Barta's bound for the XXZ model on an 8-site fragment of the face-centred cubic lattice

For 8 spins 1/2, H = Σ (−SᵢˣSⱼˣ − SᵢʸSⱼʸ + 0.5 SᵢᶻSⱼᶻ) over 12 bonds: 1–2, 1–4, 1–5, 1–6, 2–5, 2–6, 2–7, 3–4, 4–5, 5–6, 6–7, 7–8. Bound the lowest energy E with total Sᶻ = 0, and the step from E to the lowest energy with Sᶻ = 1.

Bounds are rounded outwards (lower ones down, upper ones up) unless marked “about”, and the stars' minima are rounded down. Errors and the step's range come from the printed bounds.

Every exchange element is −1/2, though the graph has odd loops, so E ≥ min Hψ/ψ for any ψ > 0 on the 70 configurations with 4 spins down. If a counts antiparallel bonds, ψ = 1 has Hψ/ψ = 1.5 − 0.75a. As a is at most 10 and averages 12×2×4×4/(8×7) = 48/7, −6 ≤ E ≤ −3.642.

Take ψ = tᵃ with t = 1.21. Exchanging an antiparallel bond's spins adds −½t^(the change in a) to the diagonal energy. The worst configuration at each a:
a | configurations | down spins of the worst | Hψ/ψ
10 | 2 | {1,3,5,7} | −1 − ½(6t⁻² + 4t⁻³) ≥ −4.178
8 | 22 | {1,2,3,7} | −0.5 − ½(t² + 4 + 2t⁻¹ + t⁻²) ≥ −4.401
7 | 24 | {1,2,3,6} | −0.25 − ½(3t + 4) ≥ −4.065
6 | 10 | {2,3,6,7} | −½(6t²) ≥ −4.393
5 | 8 | {1,2,4,5} | 0.25 − ½(t³ + 3t² + 1) ≥ −3.332
4 | 4 | {1,2,5,6} | 0.5 − ½(4t³) ≥ −3.044
So E ≥ −4.401. Raising t worsens the row a = 6, and lowering it a = 8. Numerically, those values of a hold 5.0% and 59% of the true state's weight.

For comparison, a star of d bonds with Sᶻ = m has its lowest level at −Δ/4 − ½√((d+1)²/4 + (Δ² − 1)m²) if |m| ≤ (d − 1)/2, where Δ = 0.5 is the zz coupling. Its polarized states, at Δd/4, lie higher. H is half the sum of the stars of 1, 3 and 4 bonds around every site, with the minima −0.125 − 2/4, −0.125 − 4/4 and −0.125 − ½√(2.5² − 0.75×0.5²), so E ≥ ½(−2×0.625 − 2×1.125 − 4×1.357) = −4.464.

The eigenvector certifies −4.05258 ≤ E ≤ −4.05257. Barta's and Rayleigh's bounds, each optimized, with parameters counted after symmetry and errors relative to that upper end:
  tᵃ (1 parameter): −4.400 (8.6%) and −3.973 (2.0%)
  a factor per bond (4 parameters): −4.198 (3.6%) and −4.040 (0.31%)
  + pairs at distance 2 (6 parameters): −4.105 (1.3%) and −4.0511 (0.036%)
  + all pairs (7 parameters): −4.075 (0.55%) and −4.05243 (0.0035%)
Rayleigh's best t is about 1.311, and at its unrounded value Barta's bound is about −5.2.

With 3 spins down, such functions give [−3.7727, −3.76266]. So by them alone the step lies between −3.7727 + 4.05243 = 0.27973 and −3.76266 + 4.075 = 0.31234. That sector's eigenvector certifies [−3.76278, −3.76277], and the two eigenvectors narrow the difference to [0.28979, 0.28981].